Exactly solvable pieces for the SU(5) Heisenberg model on the rhombus-decorated Union Jack lattice, J = (1/2, 1, 1/2)

SU(5) spins, each with five colours, sit on the infinite Union Jack lattice with every bond replaced by two paths of two bonds. Its 2D cell has 14 sites (A, B, C1 to C4, D1 to D8), and C1(−1,0) is C1 shifted by (−1,0) cells. Each cell's 24 bonds form three symmetry classes:
class 1, J₁ = 1/2: A–C1, A–C1(−1,0), A–C2, A–C2(0,1), A–C3, A–C3(0,−1), A–C4, A–C4(1,0) (making a connected net)
class 2, J₂ = 1: A–D1, A–D2(−1,0), A–D3(−1,0), A–D4(−1,−1), A–D5(0,−1), A–D6(0,−1), A–D7, A–D8 (making eight-arm stars)
class 3, J₃ = 1/2: B–D1, B–D2, B–D3, B–D4, B–D5, B–D6, B–D7, B–D8(1,1) (making eight-arm stars)
H = Σ J Pᵢⱼ counts each bond once, and Pᵢⱼ swaps two sites' colours. Bound the ground-state energy per site, e.

Decimal bounds are rounded outwards (lower ones down, upper ones up). Gaps and percentages come from the printed numbers.

Let pₖ be the mean of ⟨P⟩ over class k. The classes have 4/7, 4/7 and 4/7 bonds per site, so e = (2/7)p₁ + (4/7)p₂ + (2/7)p₃. An operator inequality on a small piece, averaged over its symmetry copies, constrains p₁, p₂ and p₃ in any state. Minimizing e under such constraints gives a lower bound. A piece's sites are numbered as listed. The sum C of all swaps within a set equals Σ (column − row) over the boxes of its Young diagram, which has at most five rows, and subsets' diagrams combine by the Littlewood–Richardson rule. Diagrams are given by row lengths, in the order of the C terms.

Single bonds allow −1 ≤ p₁, p₂, p₃ ≤ 1, so e ≥ −8/7, with the optimum p = (−1, −1, −1).

Stars.
(a) On the eight-arm star {A, D1, D7, D8, D2(−1,0), D3(−1,0), D5(0,−1), D6(0,−1), D4(−1,−1)}, P₁₂+P₁₃+P₁₄+P₁₅+P₁₆+P₁₇+P₁₈+P₁₉ = C(1…9) − C(2…9) has minimum −4, at [2⁴,1] [2⁴] (C = −12, −8), [3,2,2,1,1] [3,2,2,1] (C = −8, −4), [3,3,1³] [3,3,1,1] (C = −6, −2) and others, and next −3. Its eight bonds of class 2 give 8p₂ ≥ −4, which the last optimum's −8 violates.
(b) The eight-arm star {B, D1, D2, D3, D4, D5, D6, D7, D8(1,1)} has the levels of (a). Its eight bonds of class 3 give 8p₃ ≥ −4, which the last optimum's −8 violates.
(c) On the 16-arm star {A, C1, C2, C3, C4, D1, D7, D8, C1(−1,0), C2(0,1), C3(0,−1), C4(1,0), D2(−1,0), D3(−1,0), D5(0,−1), D6(0,−1), D4(−1,−1)}, the sum of the 16 swaps = C(1…17) − C(2…17) has minimum −4, at [4⁴,1] [4⁴] (C = −4, 0), [5,4,4,3,1] [5,4,4,3] (C = 0, 4), [5,5,3,3,1] [5,5,3,3] (C = 2, 6) and others, and next −3. Its eight class-1 and eight class-2 bonds give 8p₁ + 8p₂ ≥ −4, which the last optimum's −16 violates.
By (a), (b) and (c), e = (1/28)(8p₂) + (1/28)(8p₃) + (1/28)(8p₁ + 8p₂) ≥ −1/7 − 1/7 − 1/7 = −3/7, now at p = (0, −1/2, −1/2).

Complete multipartite pieces gain nothing, as p = (0, −1/2, −1/2) still satisfies both inequalities kept for these pieces: 2p₂ + 2p₃ ≥ −4, from equal weights on the square {A, B, D1, D7} (opposite corners first); and 4p₁ ≥ −4, from equal weights on the square {A, A(1,0), C1, C4(1,0)} (opposite corners first).

Trial states give upper bounds.
A group of n sites, antisymmetrized in n colours, has P = −1 inside. Between groups of n and m sites with s colours in common, ⟨P⟩ = s/(nm).
Colour {A, D1, D8, D2(−1,0), D6(0,−1)} with 1,2,3,4,5, {B, D3, D4, D5, D7} with 1,2,3,4,5, {C1} with 1, {C2} with 1, {C3} with 1 and {C4} with 1, and repeat in every cell. Then p₁ = 1/5, p₂ = (4 × (−1) + 4 × 1/5)/8 = −2/5 and p₃ = (4 × (−1) + 4 × 1/5)/8 = −2/5, so e ≤ −2/7 < −0.2857.
Random colours have e = 8/35, and the trial state gains 18/35 on that.

Each row keeps the pieces above it, except in the last column. Gaps run from the exact fractions above to the −2/7 of the trial state, relative to that gain.
pieces added | inequalities kept for these pieces (the strongest for each left side) | e ≥ | gap | e ≥ from these and single bonds
single bonds | 6 | −1.1429 | 167% | −1.1429
stars | 5 | −0.4286 | 28% | −0.4286
complete multipartite pieces | 2 | −0.4286 | 28% | −1.1429
Of the inequalities kept in all rows together, two aren't printed above, as no bound in the table needs them.

So −0.4286 ≤ e ≤ −0.2857. The trial state leaves slack 4/5 in (a), 4/5 in (b) and 12/5 in (c). Multiplied by 1/28, 1/28 and 1/28, that is 20%, 20% and 60% of the gap of 1/7. With e ≤ −2/7, single bonds and the lettered inequalities force −0.500 ≤ p₁ ≤ 0.500; −0.500 ≤ p₂ ≤ 0.000; −0.500 ≤ p₃ ≤ 0.000.

With unweighted pieces alone, the bound depends on the number of colours as follows:
colours | inequalities that decide | e ≥
2 | 8p₂ ≥ −1 (eight-arm star); 8p₃ ≥ −1 (eight-arm star); 8p₁ + 8p₂ ≥ −1 (16-arm star) | −3/28
3 | 8p₂ ≥ −2 (eight-arm star); 8p₃ ≥ −2 (eight-arm star); 8p₁ + 8p₂ ≥ −2 (16-arm star) | −3/14
4 | 8p₂ ≥ −3 (eight-arm star); 8p₃ ≥ −3 (eight-arm star); 8p₁ + 8p₂ ≥ −3 (16-arm star) | −9/28
5 | 8p₂ ≥ −4 (eight-arm star); 8p₃ ≥ −4 (eight-arm star); 8p₁ + 8p₂ ≥ −4 (16-arm star) | −3/7
6 | 8p₂ ≥ −5 (eight-arm star); 8p₃ ≥ −5 (eight-arm star); 8p₁ + 8p₂ ≥ −5 (16-arm star) | −15/28
8 | 8p₂ ≥ −7 (eight-arm star); 8p₃ ≥ −7 (eight-arm star); 8p₁ + 8p₂ ≥ −7 (16-arm star) | −3/4